Band minimum with Rashba spin–orbit coupling, in an oblique lattice with plane group p1

A spin-½ particle in the infinite plane has H = p² + 0.8 p₁σy − 0.8 p₂σx + V, where p₁ and p₂ are the components of −i∇ along ∇x and across it (on the side of ∇y), and

V = −0.4 C₁ − 0.3 C₂ − 0.3 C₃
C₁ = cos x
C₂ = cos y
C₃ = sin(x + y)

The coordinates are the phases bᵢ·r of the cell's reciprocal basis, so ∇² = ∂x² + 0.5∂x∂y + 2∂y², with energies in units of ħ²b₁²/2m. Reciprocal vectors G = (h, j) have integer entries, and |G|² = h² + 0.5hj + 2j². Bound its least energy E₁ over all Bloch vectors. Γ is the point k = 0.

Bounds are rounded outwards (lower ones down, upper ones up), and squared distances are rounded up. Percentages come from the printed numbers.

Term by term V ≥ −(0.4×1 + 0.3×1 + 0.3×1) = −1, and subdividing the cell proves V ≥ v = −0.869. First bound E₀, the least energy of p² + V, whose eigenfunction is positive and so fully symmetric.

function | t = p² | mean square
f₁ = 1 | 0 | 1
f₂ = cos x | 1 | 1/2
f₃ = cos y | 2 | 1/2
f₄ = sin y | 2 | 1/2
f₅ = cos(x − y) | 2.5 | 1/2
f₆ = cos(x + y) | 3.5 | 1/2
f₇ = sin(x + y) | 3.5 | 1/2
f₈ = cos 2x | 4 | 1/2
f₉ = sin(2x + y) | 7 | 1/2

C₁f₁ = f₂
C₂f₁ = f₃
C₃f₁ = f₇
Vf₁ = −0.4 f₂ − 0.3 f₃ − 0.3 f₇
C₁f₂ = (1/2) f₁ + (1/2) f₈
C₂f₂ = (1/2) f₅ + (1/2) f₆
C₃f₂ = (1/2) f₄ + (1/2) f₉
Vf₂ = −0.2 f₁ − 0.15 f₄ − 0.15 f₅ − 0.15 f₆ − 0.2 f₈ − 0.15 f₉

Orthogonal to f₁ and f₂, p² + V ≥ t + v ≥ 1 − 0.869 = 0.131. So E = −0.127 is a lower bound if the Schur complement of p² + V − E on f₁ and f₂ is nonnegative. Each other function lowers that by at most the product of its couplings over t + v − E, which leaves [[a, b], [b, c]], with
a = 0.127 − 0.045/1.258 − 0.045/2.758 ≥ 0.0749
c = 0.5635 − 0.01125/1.258 − 0.01125/1.758 − 0.01125/2.758 − 0.02/3.258 − 0.01125/6.258 ≥ 0.5361
b = −0.2
As a > 0 and ac ≥ b², E₀ ≥ −0.127. From above, f₁ + u f₂ has energy (−0.4 u + 0.5 u²)/(1 + 0.5 u²), and u = 0.37 gives E₀ ≤ −0.074. More functions give −0.1111 ≤ E₀ ≤ −0.1110.

Without V the least energy is min [p² − 0.8 |p|] = −0.16, so E₁ ≥ −1.029. Multiplying the minimizing spinor plane wave by that eigenfunction gives E₁ ≤ E₀ − 0.16 ≤ −0.271. Completing squares, H = (p₁ + 0.4σy)² + (p₂ − 0.4σx)² − 0.32 + V. A gauge field, even a matrix one, can't bring the kinetic energy below that of the spinor's modulus, so this diamagnetic inequality gives E₁ ≥ E₀ − 0.32 ≥ −0.432. Or give a share s of p² to the spin terms and the rest to V, and add the two parts' least energies. These rows include the best of s = 0.1, 0.2, …, 0.9:

s | spin part ≥ | lattice part ≥ | E₁ ≥
0.4 | −0.400 | −0.176 | −0.576
0.6 | −0.267 | −0.242 | −0.509
0.8 | −0.200 | −0.375 | −0.575

The equal energies at ±k (time reversal) leave 1/2 of the zone, a polygon with corners (4/31, −16/31), (−4/31, 16/31), (19/31, −14/31), (12/31, 14/31) and (12/31, −17/31). Keep 78 spinor waves, and use H ≥ p² − 0.8 |p| − 0.869 on the rest, with |p| ≥ |G| − max |k|, in a Schur complement at energy 0.7, to get a lower matrix. Cut the domain into cells, and let μ be the lower matrix's least eigenvalue at k, which is at most the lowest band there. For any point c, μ − |k − c|² is concave in k, so its least value at the corners bounds the whole cell. With rounded entries, eight triangles give E₁ ≥ −0.391:

corners | μ there | c | squared distance to c | least difference
(0, 0), (−4/31, 16/31), (12/31, 14/31) | −0.193, −0.230, −0.241 | (0.14, 0.28) | 0.196, 0.153, 0.142 | −0.389
(4/31, −16/31), (0, 0), (8/31, −1/31) | −0.230, −0.193, −0.270 | (0.2, −0.26) | 0.146, 0.150, 0.114 | −0.384
(4/31, −16/31), (19/31, −14/31), (8/31, −1/31) | −0.230, −0.241, −0.270 | (0.28, −0.28) | 0.153, 0.142, 0.121 | −0.391
(4/31, −16/31), (19/31, −14/31), (12/31, −17/31) | −0.230, −0.241, −0.241 | (0.38, −0.48) | 0.071, 0.060, 0.010 | −0.301
(8/31, −1/31), (0, 0), (6/31, 7/31) | −0.270, −0.193, −0.316 | (0.21, 0.14) | 0.058, 0.098, 0.015 | −0.331
(8/31, −1/31), (6/31, 7/31), (12/31, 14/31) | −0.270, −0.316, −0.241 | (0.32, 0.2) | 0.119, 0.016, 0.140 | −0.389
(8/31, −1/31), (1/2, 0), (12/31, 14/31) | −0.270, −0.274, −0.241 | (0.32, 0.2) | 0.119, 0.095, 0.140 | −0.389
(8/31, −1/31), (19/31, −14/31), (1/2, 0) | −0.270, −0.241, −0.274 | (0.48, −0.21) | 0.093, 0.119, 0.091 | −0.365

Ritz's value at about (0.528, −0.208), found by the bisection below, gives E₁ ≤ −0.322659. The slack is the distance to the best upper bound, as a share of E₀ − E₁ ≈ 0.212. Now bisect the worst cell repeatedly, each half keeping its parent's bound if that is better. Here the corner values and distances aren't rounded.

method | E₁ ≥ | slack | time
diamagnetic | −0.432 | 52% | –
sharing, s = 0.6 | −0.509 | 88% | –
three triangles | −0.765 | 209% | 22 ms
eight triangles | −0.386 | 30% | 90 ms
30 triangles | −0.333 | 4.9% | 0.4 s
120 triangles | −0.322737 | 0.037% | 1.6 s
500 triangles | −0.322663 | 0.0019% | 6.1 s

So −0.322663 ≤ E₁ ≤ −0.322659. At Γ the band is at least −0.193, so the minimum isn't there. The spin terms gain between 1.32 and 1.33 times what they do without V. At other couplings:

spin–orbit terms times | E₀ − E₁ | without V | a near-best k
0.5 | [0.050, 0.051] | 0.040 | (0.06, −0.14)
1 | [0.211, 0.212] | 0.160 | (0.53, −0.21)
1.5 | [0.471, 0.472] | 0.360 | (0.57, −0.33)